A two-dimensional acceptor with heavy–light hole mixing

In effective atomic units H = ½p² + 0.25[(p_x² − p_y²)σ_x + 2p_xp_yσ_y] − 0.1σ_z − 1/r, with Pauli matrices σ for the two hole subbands. Enclose E, the lowest level with F_z = L_z + σ_z = 2, in the 2D continuum.

Bounds are rounded outwards (lower ones down, upper ones up), and each ε up to which W ≥ 0 is proved is rounded down. Gaps and percentages come from the printed numbers.

The bands' inverse masses are 0.5 and 1.5. At p = 0 the states σ_z = 1, −1 have energies −0.1 and 0.1, so the lowest edge is E₀ = −0.1. The kinetic energy is ½p·Gp for a 4×4 matrix G, whose symmetric choice has eigenvalues 0, 1 (×2) and 2. The momenta commute, so ½iε_abσ_z can be added to G_ab for free, which makes them 0.5 (×3) and 2.5.

The kinetic energy is at least 0.25p², and the sector's lowest Coulomb level has n = 3/2, so E ≥ −1/(2·0.5·1.5²) − 0.1 ≥ −0.5445. From above, the trial function r e^(−λr) with n, m, spin = 3/2, 1, ↑ has ⟨H⟩ = 0.5λ² − (2/3)λ − 0.1, and λ = 0.67 gives E ≤ −0.3222.

To prove E ≥ ε, show that H − ε has no negative eigenvalue. For a share t of the kinetic energy, write H − ε = [t(p² + λ²)/2 − 1/r] + W. The bracket is diagonal in the Sturmians, which are Coulomb functions with the common exponent λ and ⟨1/r⟩ = 1. Its entries are tλn − 1, with n = radial nodes + |m| + ½, so only the first few are negative. W is a sum of squares ‖Xψ‖². Projecting each Xψ on a few Sturmians can only lower it, and leaves a finite matrix (Bazley–Fox).

Take t = 0.49, λ = 1.15 and ε = −0.4241, so that W = ½p·(G − 0.49)p + diag(0.0000875, 0.2000875). Drop the last term, which is positive. Let c₁ to c₈ be ψ's coefficients on (n, m, spin) = (3/2, 1, ↑), (5/2, 1, ↑), (7/2, 1, ↑), (7/2, 3, ↓), (9/2, 1, ↑), (9/2, 3, ↓), (11/2, 1, ↑), (11/2, 3, ↓). The bracket is nonnegative on all others, and on these it gives
  −0.15475c₁² + 0.40875c₂² + 0.97225c₃² + 0.97225c₄² + 1.53575c₅² + 1.53575c₆² + 2.09925c₇² + 2.09925c₈².
Projected on n ≤ 9/2, the term in p·(G − t)p adds
  0.4274(c₁ + 0.5101c₂ − 0.1664c₃ − 1.489c₄ − 0.2762c₅ − 0.7235c₆ − 0.1503c₇ − 0.3216c₈)²
  + 0.5182(c₂ + 0.4741c₃ + 0.1200c₄ − 0.5415c₅ − 1.418c₆ − 0.2947c₇ − 0.6304c₈)²
  + 0.4915(c₃ + 0.2531c₄ + 0.01319c₅ + 0.004889c₆ − 0.6217c₇ − 1.330c₈)²
  + 0.03874(c₄ + 0.2907c₆ − 0.04364c₈)²
  + 0.01498(c₅ + (50√7/357)c₆ + (√6/3)c₇ + 0.7411c₈)²
  + 0.03503(c₆ + (1/2)c₈)²
  + 0.002875(c₇)²
  + 0.02554(c₈)².
The sum has the diagonal 0.273, 1.04, 1.59, 2.00, 1.74, 2.84, 2.36, 3.26. Eliminating c₈ down to c₁ gives the pivots 3.26, 2.27, 2.73, 1.65, 1.94, 1.33, 0.707, 0.045. With no negative pivots, E ≥ −0.4241.

Now every square is projected on n ≤ N + 1. The upper bound is Rayleigh–Ritz's on n ≤ N, with its own λ, and both are checked in interval arithmetic.
N | functions | λ | t | lower | upper | gap/binding | seconds, given λ
3/2 | 1 | 1.1 | 0.49 | −0.410 | −0.322 | 0.32 | 0.09
5/2 | 2 | 1.1 | 0.46 | −0.3843 | −0.322 | 0.23 | 0.09
7/2 | 4 | 1.1 | 0.45 | −0.3783 | −0.3723 | 0.022 | 0.09
11/2 | 8 | 1.5 | 0.24 | −0.37589 | −0.37483 | 0.0039 | 0.09
15/2 | 12 | 1.5 | 0.24 | −0.37551 | −0.375240 | 9.8e-4 | 0.1
21/2 | 18 | 2 | 0.13 | −0.375338 | −0.375285 | 1.9e-4 | 0.09
29/2 | 26 | 2.5 | 0.088 | −0.3753088 | −0.3753006 | 3.0e-5 | 0.1
41/2 | 38 | 3 | 0.061 | −0.37530313 | −0.37530207 | 3.9e-6 | 0.1
57/2 | 54 | 3 | 0.061 | −0.37530243 | −0.37530222 | 7.6e-7 | 0.1
The binding energy obeys 0.27530222 ≤ E₀ − E ≤ 0.27530243, and relative gaps use its lower end. The earlier lower bounds fall short of the best upper one by 61% (heaviest mass) and 18% (the worked projection).

At N = 29/2 and λ = 2.5, a small t leaves more Sturmians with tλn < 1, and a large t makes W ≥ 0 fail sooner:
t | 1/(tλ) | W ≥ 0 is proved up to ε = | lower
0.009 | 44.4 | −0.1282 | none found
0.02 | 20.0 | −0.1625 | none found
0.05 | 8.00 | −0.2563 | −0.3753097
0.088 | 4.55 | −0.3750 | −0.3753088
0.17 | 2.35 | −0.6313 | −0.632

The best Ritz function's moments (uncertified), with the first trial's in brackets, are ⟨1/r⟩ ≈ 0.582 (0.447), ⟨r⟩ ≈ 2.35 (2.99), ⟨p²⟩ ≈ 0.882 (0.449) and ⟨σ_z⟩ ≈ 0.842 (1.00). The weights of abs(m) = 1 and 3 are 0.9208 and 0.0792.

Other levels, bounded the same way:
sector | level | lower | upper | level − E ≥ | ≤
F_z = 1 | 1 | −2.61409 | −2.61376 | −2.23879 | −2.23845
F_z = 0 | 1 | −0.46377 | −0.46375 | −0.08847 | −0.08844
F_z = −1 | 1 | −2.44295 | −2.44262 | −2.06765 | −2.06731

Varying the coefficient of −σ_z:
coefficient of −σ_z | E₀ | binding at least | at most
0 | 0 | 0.29699 | 0.29700
0.05 | −0.05 | 0.28448 | 0.28449
0.1 | −0.1 | 0.27530 | 0.27531
0.2 | −0.2 | 0.26294 | 0.26295
0.4 | −0.4 | 0.24981 | 0.24982